Casimir bounds for Cu₈ as an 8-site fragment of the triangular lattice

All 8 sites are Cu²⁺ (s = 1/2). H = Σ J Sᵢ·Sⱼ over 9 bonds (model values, cm⁻¹):
J = 40 on 1–2, 1–3, 2–3, 3–5, 4–5, 5–6, 6–7, 6–8, 7–8
Bound E₀, the lowest of its 256 energies, by splitting H into solvable pieces.

Bounds are rounded outwards (lower ones down, upper ones up). Gaps come from the printed bounds.

If H is a sum of pieces, E₀ is at least the sum of their lowest eigenvalues. S(A) sums the spins on the sites A, so S(A)² = Σ s(s+1) + 2Σ Sᵢ·Sⱼ. Two such spins of sizes a and b, coupled to c (written a ⊗ b → c), have S(A)·S(B) = [c(c+1) − a(a+1) − b(b+1)]/2. Images are under the 8 symmetries generated by (7 8), (1 2) and (1 7)(2 8)(3 6).

Minimizing each bond, E₀ ≥ −9×40×(1/2)×(1/2 + 1) = −270. That would need S₃·S(1,2,5) = −3×0.75 = −2.25, below its minimum −1.25.

A star is a site with some of its neighbours. A linear program shares the couplings among stars:
  40 S₅·S(3,4,6) ≥ −40×(1/2)×(3/2 + 1) = −50
  20 S₁·S(2,3) ≥ −20×(1/2)×(1 + 1) = −20; likewise S₂·S(1,3), S₇·S(6,8) and S₈·S(6,7)
  20 S₃·S(1,2) ≥ −20×(1/2)×(1 + 1) = −20; likewise S₆·S(7,8)
Pairs in several pieces get their full J: 2×20 = 40 on 1–2, 1–3 (and pairs equivalent by symmetry). So E₀ ≥ −50 − 4×20 − 2×20 = −170. No weights do better: ⟨Sᵢ·Sⱼ⟩ = −0.5 on 1–2, 1–3, 2–3, 6–7, 6–8, 7–8; −0.25 on 3–5, 5–6; −0.75 on 4–5 obeys all such inequalities at this energy. But it makes S(1,2,3)² = 2.25 + 2×(−3×0.5) = −0.75, below its minimum 0.75.

Adding triangles:
  40 S₅·S(3,4,6) ≥ −40×(1/2)×(3/2 + 1) = −50
  20 S(1,2,3)² ≥ 20×(1/2)×(3/2) = 15; likewise S(6,7,8)²
Subtract the squares' s(s+1) terms, 120×0.75 = 90. So E₀ ≥ −50 + 2×15 − 90 = −110.

Any state's mean energy bounds E₀ from above. A collinear state with 3, 4, 6 down frustrates 1–2, 7–8 and gives −7×10 + 2×10 = −50. In a coupled state Sᵢ acts as gᵢS(A) (projection theorem), with g = 1 at first. Joining A to B adds the energy K times the product S(A)·S(B), where K = Σ J gᵢgⱼ over the bonds between them:
  Align S(3,4,6) to 3/2: g = 1/3.
  S₇ with S₈, 1/2 ⊗ 1/2 → 0: product (0 − 0.75 − 0.75)/2 = −0.75, K = 40, energy −30.
  S₁ with S₂, 1/2 ⊗ 1/2 → 0: product (0 − 0.75 − 0.75)/2 = −0.75, K = 40, energy −30.
  S(3,4,6) with S₅, 3/2 ⊗ 1/2 → 1: product (2 − 3.75 − 0.75)/2 = −1.25, K = 3×40×(1/3) = 40, energy −50.
So E₀ ≤ −2×30 − 50 = −110, with S = 1 carried by S(3,4,5,6).

method | certified E₀ | relative gap to −110.00
9 bonds | ≥ −270.00 | 145%
+ 16 stars | ≥ −170.00 | 55%
+ 2 triangles | ≥ −110.00 | 0
SDP, ⟨O†O⟩ ≥ 0 for O linear in the spins (10 moments, <0.1 s) | ≥ −180.01 | 64%
SDP, O quadratic (57 moments, <0.1 s) | ≥ −110.0001 | <0.001%
collinear | ≤ −50.00 | 55%
coupled | ≤ −110.00 | 0

The bounds meet: E₀ = −110 cm⁻¹ exactly, and the coupled state minimizes every piece of the last split at once.